The 0–0 Franck–Condon factor for ¹³⁰Te¹⁹F → ¹³⁰Te¹⁹F⁺

In the photoionization of ¹³⁰Te¹⁹F, each electronic state has a vibrational Hamiltonian H = −B d²/dρ² + V on ρ = r/rₑ > 0, where r is the bond length and z = 1 − 1/ρ. In cm⁻¹, for the reduced mass 16.574 u, without rotation or electron spin:

¹³⁰Te¹⁹F (²Π): rₑ = 1.915 Å, B = 0.2774, V = 359700z² − 518000z³ − 122000z⁴ − 883000z⁵ + 13000000z⁶, fitted to CCSD(T)/def2-TZVPP energies from 1.72 to 2.25 Å.
¹³⁰Te¹⁹F⁺ (³Σ⁻): rₑ = 1.844 Å, B = 0.2991, V = 448600z² − 653000z³ − 440000z⁴ − 1571000z⁵ + 23000000z⁶, fitted to CCSD(T)/def2-TZVPP energies from 1.66 to 2.14 Å.

Outside those ranges each V is only made to keep a single well. These rounded numbers define the problem. Use energy bounds to enclose q, the squared overlap in r of the two exact ground states. All claims are about this model, not about experiment.

Bounds, including any figure marked "at least", are rounded outwards (lower ones down, upper ones up), with Eckart's ε − L and α rounded up, and β − L down. Percentages, ratios and ⟨V⟩ (as ε less the kinetic energy) come from the printed numbers, but ε − L for several functions does not.

If a trial state has energy ε, and L ≤ E₀ and ε < β ≤ E₁, then Eckart's inequality limits its angle α from the ground state: sin²α ≤ (ε − L)/(β − L), in radians. A better L is Temple's, ε − σ²/(β − ε), where σ² is the energy variance. Kratzer's potential D(z − η)² supplies a first L, and β, through its levels D(1 − η)²(1 − g/n²), with g = D/B and n = v + ½ + √(g + ¼).

For ¹³⁰Te¹⁹F, V ≥ 259270z² (g = 934640) gives L = 268.0, and V ≥ 260000(z − 0.0008)² − 1 gives β = 801.5. The state ρ^1137.1 exp(−1135ρ) has kinetic energy 0.2774·1135²/2273.2 = 157.203 and ⟨V⟩ ≈ 157.960, so ε ≤ 315.163. Then sin²α ≤ 47.2/533.5, and α ≤ 0.303. Its energy variance is 139.3, so Temple's bound is L = 314.876, which gives sin²α ≤ 0.287/486.6 and α ≤ 0.0243. On a grid, uncertified, α = 0.0063.

For ¹³⁰Te¹⁹F⁺, V ≥ 320300z² (g = 1070900) gives L = 309.3, and V ≥ 323000(z − 0.001)² − 2 gives β = 926.6. The state ρ^1222.1 exp(−1220ρ) has kinetic energy 0.2991·1220²/2443.2 = 182.212 and ⟨V⟩ ≈ 183.165, so ε ≤ 365.377. Then sin²α ≤ 56.1/617.3, and α ≤ 0.307. Its energy variance is 178.8, so Temple's bound is L = 365.057, which gives sin²α ≤ 0.320/561.5 and α ≤ 0.0239. On a grid, uncertified, α = 0.0061.

In r the trial states decay as exp(−592.68930r) and exp(−661.60521r), and peak at 1.9185 and 1.8472 Å. With I(n, k) = Γ(n)/kⁿ their overlap is

I(2360.2, 1254.29451)/√(I(2275.2, 1185.3786)·I(2445.2, 1323.21042)) ≈ 0.65428 ≈ cos 0.85757.

Angles between states obey the triangle inequality, so with Temple's bounds the exact states are 0.85757 ± 0.0482 apart, and 0.380 ≤ q ≤ 0.477. The table's later rows mix in neighbouring powers of ρ, equally on both sides, and θ is the angle between the two trial states.

functions | L from | ε − L of ¹³⁰Te¹⁹F | α of ¹³⁰Te¹⁹F | ε − L of ¹³⁰Te¹⁹F⁺ | α of ¹³⁰Te¹⁹F⁺ | θ | q | width/0.429140 | time
1 | Kratzer | 47.2 | 0.303 | 56.1 | 0.307 | 0.8576 | [0.01, 0.94] | 217% | –
1 | Temple | 0.287 | 0.0243 | 0.320 | 0.0239 | 0.85757 | [0.380, 0.477] | 23% | 6 ms
3 | Temple | 0.286 | 0.0243 | 0.318 | 0.0239 | 0.85749 | [0.380, 0.477] | 23% | 8 ms
5 | Temple | 0.000185 | 0.000617 | 0.000192 | 0.000585 | 0.856534 | [0.4279, 0.4303] | 0.56% | 10 ms
7 | Temple | 2.47×10⁻⁶ | 7.13×10⁻⁵ | 4.45×10⁻⁶ | 8.91×10⁻⁵ | 0.8565272 | [0.42895, 0.42927] | 0.075% | 20 ms
9 | Temple | 1.11×10⁻⁷ | 1.52×10⁻⁵ | 1.05×10⁻⁷ | 1.37×10⁻⁵ | 0.85652680 | [0.429082, 0.429140] | 0.014% | 30 ms

Three functions gain almost nothing over one. From 1 to 9 functions the sum of Temple's two gaps shrinks 2800000-fold, but that of the angles, which go as their square roots, only 1700-fold. In the last row ¹³⁰Te¹⁹F contributes 53% of the total. Harmonic states exp(−a(r − rₑ)²/2), with a₁ = 310.513 and a₂ = 360.163 Å⁻² and centres 0.071 Å apart, would give q = [2√(a₁a₂)/(a₁ + a₂)]·exp(−0.071²a₁a₂/(a₁ + a₂)) ≈ 0.43027, too high by at least 0.0011. In the Franck–Condon approximation, at least 57.0% of the transitions leave ¹³⁰Te¹⁹F⁺ vibrationally excited. The nine functions put the zero-point energies in [315.08919, 315.08920] and [365.29492, 365.29493], so it changes by an amount in [50.20572, 50.20574] cm⁻¹.

Gaps and ratios use the printed bounds unless stated. Intermediate decimals and uncertified values are each rounded from full precision.